Local-energy lower bounds in the M = 0⁻ sector of charges −2, −1, +5 with masses 1, 1, 6 in a plane

Particles 1, 2 and 3 have charges −2, −1, +5 and masses 1, 1, 6, and move in a continuous plane, with 1/r potentials. With ħ = 1,
H = p₁²/2 + p₂²/2 + p₃²/12 − 10/r₁ − 5/r₂ + 2/r₁₂,
where r₁ and r₂ are measured from particle 3 and p₃ = −p₁ − p₂.
The M = 0⁻ sector has angular momentum 0 and odd parity under reflection. It has no s orbitals, so its continuum starts at E∞ = −19.04761904…, the 2p energy of the pair (1, 3), whose reduced mass is 6/7. Bound the bottom E₁ of its spectrum from below without knowing any higher level, with gaps relative to the binding energy B = E∞ − E₁.

Bounds and the final range are rounded outwards (lower ends down, upper ends up). Gaps come from the printed numbers.

Barta's inequality. Every function of the sector is A times a function of r₁, r₂, r₁₂, with A = x₁y₂ − y₁x₂. Take φ = N exp(−S) with N = A, which needn't be normalizable. Writing ψ = φf gives ⟨H⟩ = ∫ |φ|² Σᵢ|∇ᵢf|²/(2mᵢ) + ⟨Hφ/φ⟩, so E₁ is at least the infimum of the local energy Hφ/φ = V + Σᵢ(ΔᵢS − |∇ᵢS|² + 2∇ᵢS·∇ᵢN/N)/(2mᵢ), as the kinetic energy annihilates N. The poles of the potential V cancel if S's slope in each distance is exactly that pair's reduced mass times its attraction, divided by ½ (in a plane) plus the order of N's zero where that pair meets, here (6/7) × 10/1.5, (6/7) × 5/1.5 and −0.5 × 2/1.5. That gives S₀ = (40/7)r₁ + (20/7)r₂ − (2/3)r₁₂ and, with θᵢ the angle at particle i,
Hφ/φ = −1528/63 + (80/21) cos θ₁ + (40/21) cos θ₂ − (400/147) cos θ₃.
This is least on a straight line, since a stationary triangle would need all three cosines' coefficients to share a strict sign. With particle 1, 2 or 3 in the middle it is −12736/441, −11056/441 or −6976/441, so E₁ ≥ −12736/441. Dropping the repulsion and p₃² gives −250/9, which is better. From above, 140 Hylleraas terms give E₁ ≤ −21.0133, which sets the scale B ≈ 1.966.

Cubic corrections. Take S = S₀ + P/(ℓ² + r₁² + r₂²) with ℓ = 0.6, where the cubic P leaves those slopes unchanged wherever two particles meet. Hφ/φ is concave in P, so the best P solves a convex problem. Its terms were dropped one at a time, always the one least missed on a sample of triangles. The table admits them in the reverse order, and gives the best bound so far:
term added | E₁ ≥ | gap/B
r₂(r₁² − r₁₂²) | −12736/441 | 4.0
r₁₂² | −26.6 | 2.8
r₁³ | −24.27 | 1.7
r₂³ | −23.92 | 1.5
r₁₂³ | −23.81 | 1.4
[r₁r₂(r₁ + r₂ − r₁₂) + r₁₂(r₁² + r₂²)/2] | −23.61 | 1.3
r₁(r₂² − r₁₂²) | −22.75 | 0.88
r₁² | −22.54 | 0.78
r₂² | −22.31 | 0.66
r₁₂(r₁² − r₂²) | −22.31 | 0.66
With all the terms, ℓ = 0.3 gives −22.34, ℓ = 1 gives −22.46 and ℓ = 3 gives −23.67.

Certificates. Clearing denominators turns Hφ/φ − E into a polynomial of degree 11, and its Bernstein coefficients are checked to be nonnegative on boxes of size and shape that cover all triangles, however large. With P's coefficients rounded, which can cost a little,
P = 0.26r₁₂² − 0.6r₂(r₁² − r₁₂²) proves E₁ ≥ −26.61;
P = 0.32r₁₂² − 0.66r₁³ − 0.3r₂³ − 0.35r₂(r₁² − r₁₂²) proves E₁ ≥ −24.03;
P = 0.414r₁² + 0.363r₂² + 0.173r₁₂² − 1.13r₁³ − 0.89r₂³ − 0.376r₁₂³ − 0.519r₁(r₂² − r₁₂²) − 0.825r₂(r₁² − r₁₂²) + 0.641[r₁r₂(r₁ + r₂ − r₁₂) + r₁₂(r₁² + r₂²)/2] proves E₁ ≥ −22.31. On a few triangles, the local energy of S₀ compares as follows with that for the last P, whose three parts use the unrounded slopes:
r₁, r₂, r₁₂ | Hφ/φ for S₀ | S's three slopes | V | terms linear in S | quadratic term | Hφ/φ
0.2, 0.4, 0.6 | −15.8 | 5.75, 2.91, −0.0686 | −59.2 | 61.6 | −20.8 | −18.4
0.2, 1, 0.8 | −28.9 | 5.68, 1.99, 0.223 | −52.50 | 53.77 | −22.23 | −20.96
0.2, 1, 1.2 | −15.8 | 5.73, 2.09, 0.208 | −53.3 | 53.6 | −21.4 | −21.1
0.4, 0.2, 0.2 | −25.1 | 5.33, 2.90, −0.335 | −40.0 | 43.2 | −23.3 | −20.1
0.4, 2, 2 | −22.3 | 5.67, 1.80, 0.314 | −26.5 | 26.5 | −21.6 | −21.6
0.8, 1, 0.2 | −28.9 | 5.19, 2.36, −0.400 | −7.5 | 9.8 | −22.3 | −20.0
1, 0.4, 0.8 | −23.1 | 4.55, 2.93, 0.0101 | −20.0 | 20.4 | −18.6 | −18.2
1.2, 1.6, 2 | −20.4 | 4.91, 2.24, 0.251 | −10.5 | 9.1 | −18.2 | −19.6

What holds the cubic bound down at ℓ = 0.6. The dual optimum (uncertified) is a distribution over the triangles where Hφ/φ is least. Each row merges nearby triangles and shows the heaviest:
weight | r₁, r₂, r₁₂
66% | 0.354, 0.775, 0.938
12% | 0.263, 0.263, ≈ 0 (flat)
9% | infinitely large, as ≈ 0 : 1.00 : 1.00 (flat)
7% | infinitely large, as 1.00 : 1.00 : ≈ 0 (flat)
4% | ≈ 0, 0.664, 0.664 (flat)
2% | 0.438, ≈ 0, 0.438 (flat)
< 1% | all others

Higher degrees. Take S = S₀ + P/(ℓ² + r₁² + r₂²)ⁿ, with P of degree 2n + 1 and ℓ from a coarse scan:
n | coefficients | ℓ | E₁ ≥ | gap/B | seconds
1 | 10 | 0.6 | −22.31 | 0.66 | 1
2 | 40 | 0.6 | −21.151 | 0.070 | 7
3 | 98 | 0.6 | −21.0324 | 0.0097 | 50
So −21.0324 ≤ E₁ ≤ −21.0133. The binding energy lies between 1.9656 and 1.9848.